Local energies for the quantum dimer model on a graph of eight sites and 14 bonds

The bonds ⟨ij⟩ are 1–2, 1–3, 2–3, 2–4, 2–5, 3–4, 3–5, 3–6, 4–7, 5–6, 5–7, 5–8, 6–7, 6–8. The states are the coverings of all sites by disjoint bonds. Each way of re-pairing two dimers has amplitude −t, and adds v to the energy of the covering that allows it. Enclose the lowest eigenvalue E₀ for
  (a) t = 2; v = 3
  (b) t = 3; v = 1
  (c) t = 1; v = −4

Bounds are rounded outwards (lower ones down, upper ones up). Percentages come from the rounded numbers as printed.

(a) No off-diagonal element is positive, so by Perron–Frobenius some ground state is nonnegative and has every symmetry. Up to the site permutation (1 8)(2 6)(3 5)(4 7), the amplitudes (with their weights) are ψ₁ on [1–2 3–4 5–7 6–8] (1), ψ₂ on [1–2 3–4 5–8 6–7] (2), ψ₃ on [1–2 3–5 4–7 6–8] (1), ψ₄ on [1–2 3–6 4–7 5–8] (2), ψ₅ on [1–3 2–4 5–8 6–7] (1). The weight w counts the configurations that share an amplitude. H is symmetric for the squared norm Σ wψ², and ⟨H⟩ = Σ wψ(Hψ)/Σ wψ². On the amplitudes, H acts as
  (Hψ)₁ = 9ψ₁ − 4ψ₂ − 2ψ₃
  (Hψ)₂ = −2ψ₁ + 9ψ₂ − 2ψ₄ − 2ψ₅
  (Hψ)₃ = −2ψ₁ + 9ψ₃ − 4ψ₄
  (Hψ)₄ = −2ψ₂ − 2ψ₃ + 6ψ₄
  (Hψ)₅ = −4ψ₂ + 6ψ₅
The row sums are 3, 3, 3, 2, 2, so E₀ ≥ 2 (Gershgorin).

For any positive ψ, the lowest level is a weighted average of the entry-by-entry ratios Hψ/ψ, as the overlap of ψ with that nonnegative ground state shows. So the least ratio is a lower bound (Barta), while ⟨H⟩ is an upper bound. ψ = (12, 13, 13, 15, 15) gives Hψ = (30, 33, 33, 38, 38), with ratios of about 2.5, 2.54, 2.54, 2.53, 2.53. The least gives E₀ ≥ 5/2 = 2.5, and ⟨H⟩ = (360 + 858 + 429 + 1140 + 570)/(144 + 338 + 169 + 450 + 225) = 1119/442 ≤ 2.5317.

ψ = (67, 72, 72, 83, 83) gives Hψ = (171, 182, 182, 210, 210), with ratios of about 2.55, 2.53, 2.53, 2.53, 2.53. The least gives E₀ ≥ 91/36 ≥ 2.5277, and ⟨H⟩ = (11457 + 26208 + 13104 + 34860 + 17430)/(4489 + 10368 + 5184 + 13778 + 6889) ≤ 2.5317.

Hence 2.5277 ≤ E₀ ≤ 2.5317, a gap of 0.12% of the trial energy's depth below the best unsymmetrized configuration (at 6). Numerically (uncertified) E₀ ≈ 2.53166, so the lower bound has 99% of the slack.

(b) Now
  (Hψ)₁ = 3ψ₁ − 6ψ₂ − 3ψ₃
  (Hψ)₂ = −3ψ₁ + 3ψ₂ − 3ψ₄ − 3ψ₅
  (Hψ)₃ = −3ψ₁ + 3ψ₃ − 6ψ₄
  (Hψ)₄ = −3ψ₂ − 3ψ₃ + 2ψ₄
  (Hψ)₅ = −6ψ₂ + 2ψ₅
The row sums are −6, −6, −6, −4, −4, so E₀ ≥ −6.

ψ = (6, 5, 5, 4, 4) gives Hψ = (−27, −27, −27, −22, −22), with ratios −4.5, −5.4, −5.4, −5.5, −5.5. The least gives E₀ ≥ −11/2 = −5.5, and ⟨H⟩ = (−162 − 270 − 135 − 176 − 88)/(36 + 50 + 25 + 32 + 16) = −277/53 ≤ −5.2264.

ψ = (19, 17, 17, 14, 14) gives Hψ = (−96, −90, −90, −74, −74), with ratios of about −5.05, −5.29, −5.29, −5.29, −5.29. The least gives E₀ ≥ −90/17 ≥ −5.2942, and ⟨H⟩ = (−1824 − 3060 − 1530 − 2072 − 1036)/(361 + 578 + 289 + 392 + 196) = −4761/908 ≤ −5.2433.

ψ = (70, 64, 64, 53, 53) gives Hψ = (−366, −336, −336, −278, −278), with ratios of about −5.23, −5.25, −5.25, −5.25, −5.25. The least gives E₀ ≥ −21/4 = −5.25, and ⟨H⟩ = (−25620 − 43008 − 21504 − 29468 − 14734)/(4900 + 8192 + 4096 + 5618 + 2809) ≤ −5.2443.

Hence −5.25 ≤ E₀ ≤ −5.2443, a gap of 0.079% of the trial energy's depth below the best unsymmetrized configuration (at 2). Numerically E₀ ≈ −5.24435, so the lower bound has over 99% of the slack.

(c) Now
  (Hψ)₁ = −12ψ₁ − 2ψ₂ − ψ₃
  (Hψ)₂ = −ψ₁ − 12ψ₂ − ψ₄ − ψ₅
  (Hψ)₃ = −ψ₁ − 12ψ₃ − 2ψ₄
  (Hψ)₄ = −ψ₂ − ψ₃ − 8ψ₄
  (Hψ)₅ = −2ψ₂ − 8ψ₅
The row sums are −15, −15, −15, −10, −10, so E₀ ≥ −15.

ψ = (4, 3, 3, 1, 1) gives Hψ = (−57, −42, −42, −14, −14), with ratios −14.25, −14, −14, −14, −14. The least gives E₀ ≥ −57/4 = −14.25, and ⟨H⟩ = (−228 − 252 − 126 − 28 − 14)/(16 + 18 + 9 + 2 + 1) = −324/23 ≤ −14.0869.

ψ = (13, 9, 9, 3, 3) gives Hψ = (−183, −127, −127, −42, −42), with ratios of about −14.08, −14.11, −14.11, −14, −14. The least gives E₀ ≥ −127/9 ≥ −14.1112, and ⟨H⟩ = (−2379 − 2286 − 1143 − 252 − 126)/(169 + 162 + 81 + 18 + 9) = −6186/439 ≤ −14.0911.

ψ = (73, 51, 51, 17, 17) gives Hψ = (−1029, −719, −719, −238, −238), with ratios of about −14.10, −14.10, −14.10, −14, −14. The least gives E₀ ≥ −719/51 ≥ −14.0981, and ⟨H⟩ = (−75117 − 73338 − 36669 − 8092 − 4046)/(5329 + 5202 + 2601 + 578 + 289) ≤ −14.0911.

Hence −14.0981 ≤ E₀ ≤ −14.0911, a gap of 0.33% of the trial energy's depth below the best unsymmetrized configuration (at −12). Numerically E₀ ≈ −14.09124, so the lower bound has 98% of the slack.